Boundary terms in a cluster bound for the Hubbard model with correlated hopping on the dimerized chain at n = 1

Spin-½ electrons move on an infinite one-dimensional lattice with sites A and B in each cell. Each cell's bonds, with the far end's cell offset in brackets, are of two types:
  α (strong): A–B, with t = 1, κ = 0.6
  β (weak): B–A(1), with t = 0.5, κ = 0.3
Each site has two bonds.

  H = Σ_bonds [−t T_ij + κ(X_ij + X_ji)] + Σ_sites U d_i,

with T_ij = Σ_σ (c†_iσ c_jσ + h.c.), n_i = n_i↑ + n_i↓, d_i = n_i↑ n_i↓ and X_ij = Σ_σ (c†_iσ c_jσ + h.c.) n_i,−σ. Here U = 8. There is n = 1 electron per site, and e is the ground-state energy per site.

Take the cluster A0 B0 A1 B1 A2, with sites numbered 1 to 5 in that order. Sites are named by position, so B1 is site B of cell 1. Which equalities between the means of equivalent operators raise its lower bound on e most, starting from equal weights?

Bounds are rounded outwards (lower ones down, upper ones up). Gaps and percentages come from the printed numbers.

Averaging a ground state over the lattice's symmetries keeps its energy and gives equivalent terms equal means. All sites are equivalent. So if a cluster operator h has the same total coefficient, for each type of term, as one cell of H − μ Σ n_i, then 2e − 2μ = ⟨h⟩, which is at least the lowest level λ of h over all sectors of particle number and Sᶻ. Each bound has its own best μ, and a cluster's means refer to a mixture of the lowest states of h with the right density. The cluster has the bonds α 12 34, β 23 45. Equal weights give
  h = −0.5(T_12 + T_34) − 0.25(T_23 + T_45) + 3.2(d_1 + d_2 + d_3 + d_4 + d_5) + 0.3(X_12 + X_21 + X_34 + X_43) + 0.15(X_23 + X_32 + X_45 + X_54) − μ[0.4(n_1 + n_2 + n_3 + n_4 + n_5)],
and e ≥ −0.052892 at μ ≈ 1.54. The largest sector has 100 states. Some of the means that should agree are (uncertified)
  T_23 0.074, T_45 0.090.

Upper bounds come from trial states. Uncorrelated sites, filled at random so as to minimize just the on-site terms, have energy 0. A Hartree–Fock state (local spins up to 0.50, hardly any net spin) gives e ≤ −0.024974. A matrix-product state of bond dimension 16 gives e ≤ −0.042385. A gap is the distance from a lower bound to −0.042385, relative to the energy 0.042385 gained over the uncorrelated sites.

If operators F and G are equivalent in the lattice, a multiple of F − G may be added to h, and the best one forces ⟨F⟩ = ⟨G⟩. We write S_i for the spin at i and Y_ij = Σ_σ (c†_iσ c_jσ + h.c.)(n_i,−σ − n_j,−σ)². For the five types of operator whose means disagree most, among simple ones on up to three orbitals, imposing just the most violated relation gives
  S_2·S_3 − S_4·S_5, with mean 0.060: e ≥ −0.052827;
  n_4 S_2·S_3 − n_3 S_4·S_5, with mean 0.060: e ≥ −0.052827;
  n_5 S_2·S_3 − n_2 S_4·S_5, with mean 0.060: e ≥ −0.052827;
  S_3·S_5 − S_2·S_4, with mean 0.050: e ≥ −0.052827;
  n_2 S_3·S_5 − n_5 S_2·S_4, with mean 0.050: e ≥ −0.052827.
Each step below makes such trials and keeps the best, reoptimizing all coefficients. An arrow is a translation, and ~ another symmetry.
step | F | G | their sites | ⟨F⟩, ⟨G⟩ before | both after | lower bound | its rise as a share of the starting gap
1 | S_2·S_3 | S_4·S_5 | B0 A1 → B1 A2 | −0.051, −0.111 | −0.069 | −0.052827 | 0.6%
2 | n_2 d_3 | n_4 d_5 | B0 A1 → B1 A2 | 0.007, 0.00001 | 0.002 | −0.047657 | 49%
3 | X_12 | X_34 | A0 B0 → A1 B1 | 0.242, 0.136 | 0.174 | −0.046133 | 15%
4 | X_43 | X_12 | B1 A1 ~ A0 B0 | 0.241, 0.174 | 0.191 | −0.045428 | 6.7%
5 | Y_12 | Y_34 | A0 B0 → A1 B1 | 0.431, 0.382 | 0.403 | −0.045028 | 3.8%
6 | Y_35 | Y_13 | A1 A2 → A0 A1 | 0.017, −0.004 | 0.0002 | −0.044968 | 0.6%
7 | n_4 n_5 | n_2 n_3 | B1 A2 → B0 A1 | 1.003, 0.996 | 0.999 | −0.044189 | 7.4%
8 | n_3 T_45 | n_4 T_23 | A1 B1 A2 ~ B1 B0 A1 | 0.105, 0.072 | 0.085 | −0.043864 | 3.1%
9 | n_3 T_24 | n_2 T_13 | A1 B0 B1 ~ B0 A0 A1 | 0.004, −0.009 | −0.006 | −0.043819 | 0.4%
10 | S_3·S_4 | S_1·S_2 | A1 B1 → A0 B0 | −0.721, −0.732 | −0.726 | −0.043712 | 1.0%
11 | n_5 | n_4 | A2 ~ B1 | 1.003, 0.997 | 1.000 | −0.043455 | 2.4%
12 | X_45 | X_54 | B1 A2 ~ A2 B1 | 0.050, 0.031 | 0.040 | −0.043283 | 1.6%

At step 7 the largest mismatch, 0.009 between n_1 S_3·S_4 and n_4 S_1·S_2, would have gained 0.000087, against 0.000779 for the one kept. Steps 1, 2, 5, 6, 7, 8, 9 and 10 bring in operators that h did not contain. Rounded to three decimals, the final certificate, at μ = 4.707, adds to h
  −0.004(S_2·S_3 − S_4·S_5) + 3.154(n_2 d_3 − n_4 d_5) − 0.069(X_12 − X_34) + 0.05(X_43 − X_12) + 0.1(Y_12 − Y_34) + 0.003(Y_35 − Y_13) + 1.213(n_4 n_5 − n_2 n_3) + 0.037(n_3 T_45 − n_4 T_23) + 0.006(n_3 T_24 − n_2 T_13) + 0.025(S_3·S_4 − S_1·S_2) + 0.634(n_5 − n_4) + 0.038(X_45 − X_54).
With 0, 1, 2, … electrons the lowest levels are about 0.00, −2.84, −5.56, −7.79, −9.500, −9.501, −9.500, −9.500, −9.35, −8.04, −2.83. The proved minimum gives e ≥ [−9.500567 + 4.707 × 2]/2 ≥ −0.043284. A separate certificate, not shown, has less rounded coefficients, and its own minimum over all particle numbers gives −0.043283.

Optimizing the weights of H's terms imposes 16 relations and gives −0.042442. Whole families, with P_ij = c†_i↑ c†_i↓ c_j↓ c_j↑ + h.c., S_ij = ½ c†_i σ c_j + h.c. (σ being the Pauli matrices) and R_kij = c†_k↑ c†_k↓ (c_i↓ c_j↑ + c_j↓ c_i↑) + h.c., add to that:
family | more relations | lower bound | share of that gap closed
+ n_k T_ij | 12 | −0.042418 | 42%
+ R_kij | 12 | −0.042420 | 39%
+ P_ij | 4 | −0.042422 | 35%
+ X_ij | 6 | −0.042422 | 35%
+ Y_ij | 4 | −0.042427 | 26%
+ S_k·S_ij | 12 | −0.042429 | 23%
+ T_ij | 2 | −0.042430 | 21%
+ d_k T_ij | 12 | −0.042430 | 21%
+ the families on up to two orbitals together | 40 | −0.042409 | 58%
+ the families on up to three orbitals together | 116 | −0.042409 | 58%
The single families' largest mismatches at the optimized weights are n_3 T_24 −0.007 against n_2 T_13 −0.012; R_423 −0.0002 against R_123 −0.001; P_13 0.00001 against P_35 −0.00003; X_53 0.006 against X_31 0.001; Y_24 −0.001 against Y_13 −0.006; S_2·S_13 −0.004 against S_4·S_35 −0.009; T_24 −0.001 against T_13 −0.007; d_3 T_14 −0.0001 against d_2 T_14 −0.001.
The families S_i·S_j, n_k S_i·S_j, n_i n_j, n_i d_j, d_i d_j, n_k n_i n_j and d_k S_i·S_j, with 52 relations in all, gain next to nothing alone and have no row. The last row took 0.3 s from a warm start, and the twelve chosen relations reach 92% of its gain over their starting point.

Result: −0.042409 ≤ e ≤ −0.042385, a gap of 0.057%. The lower bound comes from adding the families on up to two orbitals together, by a separate certificate that is not shown. The best mean-field energy found, −0.024974, is too high by 0.017411 to 0.017435.